Lowest level of a dodecomino with free and repulsive walls

· · A · ·
· B C D E
· F G H ·
I J K L ·

In the union of these 12 unit squares, a particle has the energy ∫|∇ψ|² + ∮αψ², so that ∂ψ/∂n + αψ = 0 on the boundary. Here α = 5 along the bottom of IJKL, the top of A and the right of HL; and α = 0 (free, or Neumann) on every other wall. Bound the lowest eigenvalue λ, in the continuum. How does λ respond to a change of one wall?

Bounds are rounded outwards (lower ones down, upper ones up). Gaps come from the printed bounds.

A constant ψ gives λ ≤ (5×7)/12 = 35/12. Along a straight run of squares, the energy per unit probability is at least the lowest level of an interval with the same length and end coefficients.

direction | runs | length | α at the ends | level ≥
along x | A | 1 | 0, 0 | 0
along x | BCDE | 4 | 0, 0 | 0
along x | FGH | 3 | 0, 5 | 0.241
along x | IJKL | 4 | 0, 5 | 0.139
along y | ACGK | 4 | 5, 5 | 0.510
along y | BFJ, DHL | 3 | 0, 5 | 0.241
along y | E | 1 | 0, 0 | 0
along y | I | 1 | 0, 5 | 1.726

No square's two runs are cheaper than E's, so slicing gives only λ ≥ 0.

From above, try a piecewise bilinear ψ with these corner values:

 ·  ·  2  3  ·  ·
 · 19 15 13 15 14
 · 16 16 13  7 15
 4  8 10  8  1  ·
 1  1  2  1  0  ·

Summed over A to L, ∫|∇ψ|² = (804 + 46 + 40 + 184 + 228 + 304 + 220 + 436 + 190 + 352 + 352 + 228)/6 = 564 and ∫ψ² = (2850 + 9820 + 7330 + 5260 + 5946 + 5776 + 5080 + 2110 + 532 + 1168 + 1168 + 330)/36 = 7895/6. The integral of ψ² is 95/3 where α = 5. So λ ≤ 4334/7895 ≤ 0.5490.

Hersch's method gives each shared edge its own number p, and adds p∫ψ² over that edge to the energy on one side and −p∫ψ² on the other, which changes nothing in total. Each square then separates into intervals with these Robin coefficients at their ends (α at walls), and λ is at least the lowest square's level. The table gives each interval's two coefficients and its ground state, with rounded constants and coordinates measured within the square, and adds up the exact levels, each rounded down.

square | x ends: ground state | y ends: ground state | level ≥
A | (0, 0): 1 | (−0.66, 5): sin(0.646(1−y) + 0.13) | 0.417
B | (0, 0.2): cos(0.433x) | (0.23, 0): cos(0.462(1−y)) | 0.187 + 0.213 = 0.400
C | (−0.2, −0.24): cosh(0.676x − 0.30) | (0.29, 0.66): cos(0.924y − 0.30) | −0.458 + 0.854 = 0.396
D | (0.24, −0.46): cosh(0.597x + 0.43) | (1.03, 0): cos(0.870(1−y)) | −0.356 + 0.756 = 0.400
E | (0.46, 0): cos(0.630(1−x)) | (0, 0): 1 | 0.397
F | (0, −0.01): cosh(0.100x) | (0.96, −0.23): sin(0.638y + 0.59) | −0.011 + 0.407 = 0.396
G | (0.01, 0.13): cos(0.367x − 0.027) | (0.85, −0.29): sin(0.513y + 0.54) | 0.134 + 0.263 = 0.397
H | (−0.13, 5): sin(1.22(1−x) + 0.24) | (0.92, −1.03): cosh(1.05y + 1.4) | 1.500 − 1.096 = 0.404
I | (0, −0.94): cosh(1.15x) | (5, 0): cos(1.31(1−y)) | −1.322 + 1.726 = 0.404
J | (0.94, 0.02): cos(0.856x − 0.83) | (5, −0.96): sinh(0.573y + 0.12) | 0.732 − 0.328 = 0.404
K | (−0.02, 0.57): cos(0.673x + 0.030) | (5, −0.85): sinh(0.205y + 0.041) | 0.452 − 0.043 = 0.409
L | (−0.57, 5): sin(0.788(1−x) + 0.16) | (5, −0.92): sinh(0.471y + 0.095) | 0.621 − 0.223 = 0.398

Hence λ ≥ 0.396, set by C and F. Subdividing tightens this. Each row below uses the optimal p on its grid for the lower bound, and Rayleigh–Ritz with piecewise biquadratic functions for the upper one. Graded parts grow as 1:3:5:… from both ends.

parts per side | numbers p | functions | lower | upper | gap/upper | time
1 | 15 | 67 | 0.399 | 0.479 | 17% | 7 ms
2 equal | 78 | 229 | 0.429 | 0.467 | 8.1% | 20 ms
4 graded | 348 | 841 | 0.449 | 0.460 | 2.4% | 30 ms
8 graded | 1464 | 3217 | 0.4559 | 0.4587 | 0.61% | 0.1 s
16 graded | 6000 | 12577 | 0.45775 | 0.45847 | 0.16% | 0.6 s

With a single wall changed, the same two methods give these enclosures of λ, for seven of the twelve walls.

wall | α | lower | upper
right of HL | 5 → 0 | 0.2877 | 0.2879
bottom of IJKL | 5 → 0 | 0.1992 | 0.1995
top of A | 5 → 0 | 0.2886 | 0.2894
right of E | 0 → ∞ | 0.5775 | 0.5779
right of A | 0 → ∞ | 0.573 | 0.584
left of I | 0 → ∞ | 0.4622 | 0.4636
left of A | 0 → ∞ | 0.5661 | 0.5747